Three proposed lower bounds for Re⁵²⁺

In atomic units and in the continuum, 23 electrons around a fixed charge 75 have H = Σ (pᵢ²/2 − 75/rᵢ) + Σ 1/rᵢⱼ, with 253 pairs. E is the lowest energy.
Test these claims.
(a) The shells hold 2, 8, 13. Drop the repulsion within each shell, and let the lower shells screen the nucleus: E ≥ −2·75²/2 − 8·73²/8 − 13·65²/18.
(b) 1/rᵢⱼ ≥ 1/(rᵢ + rⱼ) ≥ (1/rᵢ + 1/rⱼ)/4 reduces the nuclear charge by 22/4, and filling shells gives E ≥ −69.5²·(2 + 8/4 + 13/9)/2.
(c) The shells hold 2, 8, 13. Each electron is screened by those in lower shells and by half of the others in its own, so E ≥ −2·74.5²/2 − 8·69.5²/8 − 13·59²/18.

Final and intermediate bounds are rounded outwards (lower ones down, upper ones up) unless marked otherwise. The gap comes from the printed bounds.

1. A trial state. For this bound, take the filling 1s² 2p⁶ 2s² 3d¹⁰ 3s² 3p¹, which needn't be the atom's own. Average over determinants and drop exchange. By Newton's theorem each pair repels by at most ⟨1/r⟩ of its later member, so each subshell sees a point charge Z* and can be hydrogenic. Within a nodeless one there is a further factor 1 − C(4n, 2n)/16ⁿ, at most 5/8 for 1s, 0.73 for 2p and 0.78 for 3d. Some combination of hydrogenic 2p and 3p is orthogonal to the 2p already chosen, and serves as 3p with energy at most −Z*²/18; likewise for 2s and 3s.
1s²: Z* = 75 − 5/16 = 74.6875, energy −2·74.6875²/2 ≤ −5578
2p⁶: Z* = 75 − 2 − 2.5·0.73 = 71.175, energy −6·71.175²/8 ≤ −3799
2s²: Z* = 75 − 8 − 0.5 = 66.5, energy −2·66.5²/8 ≤ −1105
3d¹⁰: Z* = 75 − 10 − 4.5·0.78 = 61.49, energy −10·61.49²/18 ≤ −2100
3s²: Z* = 75 − 20 − 0.5 = 54.5, energy −2·54.5²/18 ≤ −330
3p¹: Z* = 75 − 22 = 53, energy −53²/18 ≤ −156
The sum gives E ≤ −13068.

2. A bound that holds. Without repulsion the levels −5625/(2n²) fill as 2, 8, 13, so E ≥ −(5625/2)·(2 + 8/4 + 13/9) = −30625/2 ≥ −15313.

3. The claims.
(a) comes to about −14005, which the bounds here don't decide. The argument fails. A point charge at the nucleus can repel more than the electron that it stands for: 1/r₁₂ ≥ 1/r₂ fails whenever electron 1 is on the far side.
(b) comes to about −13149, which the bounds here don't decide, though a numerical estimate of E, −13409 (uncertified), is below it. The argument fails. The second inequality is reversed: at the radii 1/75 and 9/75 its sides are 7.50 and 20.8.
(c) comes to −12895 (rounded down), and is false: the trial state lies at least 173 below it. Newton's theorem makes that the most screening, not the least, so the number is an upper bound.

Result: −15313 ≤ E ≤ −13068. The gap is 17.2% of the trial state's total binding, 13068.